Is there a complete gap above band 1 of a rectangular lattice with plane group p2mm?

An atom in the infinite continuum has H = −∇² + V with

V = −4 cos y + 3 cos x cos y.

The coordinates are the phases bᵢ·r of the cell's reciprocal basis, so ∇² = ∂x² + 2∂y², with energies in units of ħ²b₁²/2m. Reciprocal vectors G = (h, j) have integer entries, and |G|² = h² + 2j². Bound Δ = min E₂(k) − max E₁(k), over the whole Brillouin zone of the primitive cell.

Bounds are rounded outwards (lower ones down, upper ones up), and squared distances are rounded up. Percentages and bounds on Δ come from the printed numbers, unless marked “before rounding” or “by slope”.

Term by term, V ≥ v = −(4×1 + 3×1) = −7. Treated as separate oscillators (uncertified), the wells give Δ ≈ 2.5.

well at (in units of π) | per primitive cell | V | curvatures κ | quanta √(2κ) | lowest level
(1, 0) | 1 | −7.00 | 3.00, 14.0 | 2.45, 5.29 | −3.13

Symmetry and time reversal leave 1/4 of the zone, a quadrilateral with corners Γ = (0, 0), X = (1/2, 0), Y = (0, 1/2) and S = (1/2, 1/2), where |k|² ≤ 3/4. Plane waves up to a cutoff give upper bounds. On the rest H(k) ≥ d(G) = (|G| − |k|max)² − 7. If every d exceeds −1.4, subtracting Σ V|G⟩⟨G|V/(d + 1.4) over them (Schur) gives a lower matrix, whose levels below −1.4 are lower bounds at every k. Where a coarse search puts the edges, the two matrices give:

G² up to | waves | least d | E₁ at S | E₂ at X
4 | 11 | (√6 − 0.866)² − 7 ≈ −4.5 | ≤ −2.77, no lower bound | ≤ −1.14, no lower bound
11 | 27 | (√12 − 0.866)² − 7 ≈ −0.2 | [−4.56, −3.37] | [−2.57, −1.56]
22 | 51 | (√24 − 0.866)² − 7 ≈ 9.3 | [−3.4569, −3.4547] | [−1.6442, −1.6429]
44 | 101 | (√48 − 0.866)² − 7 ≈ 29.8 | [−3.45611, −3.45608] | [−1.64358, −1.64356]

With 101 waves, the symmetry points and corners show that Δ ≤ −1.64 + 3.46 = 1.82:

k | levels for V = 0 | E₁ | E₂
Γ | 0, 1 (×2) | [−3.47, −3.46] | [−1.56, −1.55]
X | 1/4 (×2) | [−3.46, −3.45] | [−1.65, −1.64]
Y | 1/2 (×2) | [−3.46, −3.45] | [−1.55, −1.54]
S | 3/4 (×4) | [−3.46, −3.45] | [−1.64, −1.63]

In between, use that H(k) − |k|² is affine in k. Cut the domain into six cells and freeze the lowest state of each centre. Its energy is at least E₁ and convex in k, so the corners prove E₁ ≤ −3.37:

corners | top Ritz value there
Γ, (0, 1/4), (1/4, 1/4) | −3.40, −3.44, −3.41
Γ, X, (1/4, 1/4) | −3.38, −3.38, −3.40
(0, 1/4), Y, (1/4, 1/4) | −3.44, −3.39, −3.41
(1/4, 1/4), Y, S | −3.40, −3.38, −3.37
(1/4, 1/4), X, (1/2, 1/4) | −3.41, −3.39, −3.43
(1/4, 1/4), (1/2, 1/4), S | −3.41, −3.43, −3.39

For E₂, cut the domain afresh, and in each cell add to the lower matrix a large multiple of the projector on the centre's lowest state. That has rank one, so the least eigenvalue μ is still at most E₂. For any point c, μ − |k − c|² is concave in k, so its least value at the corners bounds the whole cell. With rounded entries this gives E₂ ≥ −1.73:

corners | μ there | c | squared distance to c | least difference
Γ, Y, (1/4, 1/4) | −1.57, −1.56, −1.63 | (0, 0.24) | 0.12, 0.14, 0.07 | −1.70
Γ, (1/4, 0), (1/4, 1/4) | −1.59, −1.61, −1.61 | (0.17, 0.12) | 0.06, 0.04, 0.05 | −1.66
(1/4, 0), X, (1/4, 1/4) | −1.61, −1.68, −1.61 | (0.42, 0.08) | 0.05, 0.02, 0.09 | −1.70
(1/4, 1/4), Y, S | −1.60, −1.61, −1.70 | (0.34, 0.49) | 0.13, 0.12, 0.03 | −1.73
(1/4, 1/4), X, (1/2, 1/4) | −1.63, −1.66, −1.65 | (0.42, 0.12) | 0.07, 0.04, 0.05 | −1.70
(1/4, 1/4), (1/2, 1/4), S | −1.63, −1.65, −1.64 | (0.42, 0.36) | 0.06, 0.04, 0.05 | −1.69

Conversely, E₁ ≥ −3.45611 at S and E₂ ≤ −1.64356 at X, so Δ ≤ 1.81255. The slack is the distance to that, as a share of its size. Now bisect the worst cell repeatedly, each half keeping its parent's bound if that is better. Here the corner values and distances aren't rounded. For comparison, the last column uses only that √(E + 7) has slope at most 1 in k, with at least as many cells.

cells | max E₁ ≤ | min E₂ ≥ | Δ ≥ | slack | time | Δ ≥, by slope
2 + 2 | −3.20 | −1.86 | 1.34 | 26% | 16 ms | −2.37
6 + 6 | −3.37 | −1.73 | 1.64 | 9.5% | 55 ms | −0.47
24 + 24 | −3.436 | −1.649 | 1.787 | 1.4% | 0.2 s | 0.66
100 + 100 | −3.4523 | −1.6436 | 1.8087 | 0.21% | 0.98 s | 1.24
400 + 100 | −3.45596 | −1.64358 | 1.81238 | 0.0094% | 2.0 s | 1.54

So 1.81238 ≤ Δ ≤ 1.81255, and the gap is complete. Before rounding, the cutoff's uncertainty in the two levels behind the upper bound makes up 9.4% of this interval. Discarding the cells whose bounds rule them out puts the minimum within 0.035 of X, up to symmetry. The oscillator estimate is about 1.4 times the gap.

The same proof at other depths gives:

V scaled by | max E₁ | min E₂ | Δ
0.25 | [−0.07, −0.06] | [0.13, 0.14] | [0.19, 0.21]
0.5 | [−1.08, −1.07] | [−0.23, −0.22] | [0.84, 0.86]
0.75 | [−2.23, −2.22] | [−0.83, −0.82] | [1.39, 1.41]
1 | [−3.45611, −3.45596] | [−1.64358, −1.64356] | [1.81238, 1.81255]